6 repelling beads joined by 8 springs

Classical beads a to f move in three dimensions. Each of the springs ab, bc, bd, be, cd, cf, de, ef has the energy r²/2, and each of the 15 pairs of beads adds 1/r, r being their distance. Springs can cross. Enclose the lowest energy E₀.

Bounds are rounded outwards (lower ones down, upper ones up), the best c down, and energies in other dimensions up. Gaps come from the printed bounds.

For any w > 0, 1/r ≥ m(w) − wr²/2 with m = (3/2)w^(1/3), and equality at w = 1/r³. Giving each pair a weight w leaves Σ m(w) plus a quadratic form in the positions, with the matrix Ω = L − L(w), where L is the springs' graph Laplacian and L(w) that of the weights. So Ω ⪰ 0 proves E₀ ≥ Σ m(w).

Equal weights. The degrees are 1, 4, 3, 3, 3, 2, and det(λ − L) = λ(λ − 3)(λ⁴ − 13λ³ + 57λ² − 95λ + 48). Its lowest nonzero root, 0.8929, must cover the eigenvalue 6w of L(w), so w = 0.1488 (rounded down) and E₀ ≥ 11.92.

Paths. There are 8, 6, 1 pairs at graph distances D = 1, 2, 3. Try w = c/D³. By Cauchy–Schwarz a pair's r² is at most D times the sum of r² along a shortest path, so it loads each spring there by c/D², shared equally among such paths. The loads, divided by c, are
ab: 1 + 3/4 + 1/9 = 1.8611
bc be: 1 + (11/6)/4 + (1/2)/9 = 1.5139
cf ef: 1 + (4/3)/4 + (1/2)/9 = 1.3889
bd: 1 + 1/4 = 1.25
cd de: 1 + (5/6)/4 = 1.2083
Loads up to 1 keep Ω ⪰ 0, so c ≈ 0.5373. The unrounded c gives m ≈ 1.2195, 0.6097, 0.4065 and E₀ ≥ 13.82. Testing Ω directly allows c = 0.637, for 14.62.

Free weights. E is convex in the Gram matrix of the beads, so its minimum in 5 dimensions is easy to find, and its unrounded distances give the best w, here rounded down.
pairs | D | r | w | m
ab | 1 | 1.269 | 0.489 | 1.1818
bc be | 1 | 1.198 | 0.58 | 1.2509
bd | 1 | 1.032 | 0.91 | 1.4536
cd de | 1 | 1.069 | 0.819 | 1.4034
cf ef | 1 | 1.161 | 0.638 | 1.2913
ac ae | 2 | 2.352 | 0.0768 | 0.6376
ad | 2 | 2.183 | 0.096 | 0.6868
bf | 2 | 1.904 | 0.144 | 0.7862
ce | 2 | 1.313 | 0.442 | 1.1426
df | 2 | 1.695 | 0.205 | 0.8845
af | 3 | 3.097 | 0.0336 | 0.4840
Ω has the diagonal 0.228, 1.297, 0.444, 0.151, 0.444, 0.341, and exact elimination finds only the positive pivots 0.228, 0.151, 0.01, 0.001, 0.003. So E₀ ≥ 15.7859. Weights of 14 digits (<0.01 s) give 15.791946, and with the best of 150 descents in 3D,
15.791946 ≤ E₀ ≤ 15.791947.

Relative to the upper bound, the gap is 25% with equal weights, 12% with paths, 7.4% with the best c and under 0.0001% with free weights. The relaxed optimum spans 3 dimensions (numerically), with Σx² = 5.63, 0.873, 0.861 along its principal axes. The best energies found in 1D (17.8636) and in 2D (16.0798) obey the same bound.